Ten impenetrable particles of unequal masses

Point particles of masses 2, 3, 1, 1, 2, 2, 1, 6, 2 and 6 keep that order in a hard box of length 1. H = −Σ(1/mᵢ)∂ᵢ², and ψ vanishes at every contact, so this is a billiard in a 10-simplex. Bound its ground energy E, in units of π².

Bounds are rounded outwards (lower ones down, upper ones up). Percentages come from the printed bounds.

Equal masses m are free fermions with E = 385/m, and adding mass lowers E, so 385/6 ≤ E ≤ 385.

Let s₀, …, s₁₀ be the gaps. Their product φ is positive, and its local energy Hφ/φ, whose minimum is a lower bound (Barta), is 1/(s₀s₁) + 2/(3s₁s₂) + 2/(s₂s₃) + 2/(s₃s₄) + 1/(s₄s₅) + 1/(s₅s₆) + 2/(s₆s₇) + 1/(3s₇s₈) + 1/(s₈s₉) + 1/(3s₉s₁₀). Apply AM–GM with the weights (7, 3, 7, 6, 5, 4, 8, 2, 6, 4)/52. The resulting monomial is least at s = (7, 10, 10, 13, 11, 9, 12, 10, 8, 10, 4)/104, so π²E ≥ 8×52³/(4⁴·6⁶·7¹⁴·8²⁰·9¹²·10⁴⁵·11¹¹·12²⁰·13¹³·14⁷·24⁴)^(1/52), or E ≥ 121.8.

Dropping the kinetic energy of every (k + 1)-th particle turns it into a wall that may stand anywhere. A block between walls costs e/length², and by Hölder the blocks together cost at least (Σ∛e)³. Unequal blocks are triangles and tetrahedra, certified by finite elements. Their e and all cube roots are rounded down.

k | frozen particles | blocks' masses and e | cost
1 | 1, 3, 5, 7, 9 | (3) 1/3; (1) 1; (2) 1/2; (6) 1/6; (6) 1/6 | (0.693 + 1 + 0.793 + 0.550 + 0.550)³ ≥ 46.11
1 | 2, 4, 6, 8, 10 | (2) 1/2; (1) 1; (2) 1/2; (1) 1; (2) 1/2 | (0.793 + 1 + 0.793 + 1 + 0.793)³ ≥ 83.97
2 | 1, 4, 7, 10 | (3, 1) 3.111; (2, 2) 5/2; (6, 2) 1.555 | (1.459 + 1.357 + 1.158)³ ≥ 62.76
2 | 2, 5, 8 | (2) 1/2; (1, 1) 5; (2, 1) 3.643; (2, 6) 1.555 | (0.793 + 1.709 + 1.538 + 1.158)³ ≥ 140.4
2 | 3, 6, 9 | (2, 3) 2.062; (1, 2) 3.643; (1, 6) 2.475; (6) 1/6 | (1.272 + 1.538 + 1.352 + 0.550)³ ≥ 104.6
3 | 1, 5, 9 | (3, 1, 1) 10.12; (2, 1, 6) 6.729; (6) 1/6 | (2.163 + 1.887 + 0.550)³ ≥ 97.33
3 | 2, 6, 10 | (2) 1/2; (1, 1, 2) 11.25; (1, 6, 2) 7.398 | (0.793 + 2.240 + 1.948)³ ≥ 123.5
3 | 3, 7 | (2, 3) 2.062; (1, 2, 2) 9.163; (6, 2, 6) 3.514 | (1.272 + 2.092 + 1.520)³ ≥ 116.5
3 | 4, 8 | (2, 3, 1) 8.346; (2, 2, 1) 9.163; (2, 6) 1.555 | (2.028 + 2.092 + 1.158)³ ≥ 147.0

Each particle moves in k of its k + 1 rows, so E ≥ 46.11 + 83.97 ≥ 130.0, E ≥ (62.76 + 140.4 + 104.6)/2 ≥ 153.8 and E ≥ (97.33 + 123.5 + 116.5 + 147.0)/3 ≥ 161.4. From above, try Πsᵃ, with a power a for each gap.

gap | adjacent Σ1/m | a | Σ(1/m)/(2a − 1) | mean s
s₀ | 1/2 | 5/4 | 1/3 | 3.5/44 = 0.080
s₁ | 1/2 + 1/3 = 5/6 | 3/2 | 5/12 | 4/44 = 0.091
s₂ | 1/3 + 1 = 4/3 | 7/4 | 8/15 | 4.5/44 = 0.102
s₃ | 1 + 1 = 2 | 2 | 2/3 | 5/44 = 0.114
s₄ | 1 + 1/2 = 3/2 | 7/4 | 3/5 | 4.5/44 = 0.102
s₅ | 1/2 + 1/2 = 1 | 3/2 | 1/2 | 4/44 = 0.091
s₆ | 1/2 + 1 = 3/2 | 7/4 | 3/5 | 4.5/44 = 0.102
s₇ | 1 + 1/6 = 7/6 | 3/2 | 7/12 | 4/44 = 0.091
s₈ | 1/6 + 1/2 = 2/3 | 5/4 | 4/9 | 3.5/44 = 0.080
s₉ | 1/2 + 1/6 = 2/3 | 5/4 | 4/9 | 3.5/44 = 0.080
s₁₀ | 1/6 | 1 | 1/6 | 3/44 = 0.068

With Σ(2a + 1) = 44 and the fourth column's sum, Dirichlet's integral gives π²E ≤ 43×42×(238/45)/4. A polynomial factor improves on it:

degree | terms | E ≤ | excess over 161.4 | time
0 | 1 | 242.0 | 50% | 7 ms
1 | 11 | 237.3 | 47% | 8 ms
2 | 66 | 220.7 | 37% | 10 ms
3 | 286 | 214.7 | 33% | 0.2 s

So 161.4 ≤ E ≤ 214.7, where the lower bound is that of k = 3. The last trial state has the mean gaps (0.074, 0.087, 0.103, 0.118, 0.107, 0.094, 0.106, 0.097, 0.080, 0.080, 0.054).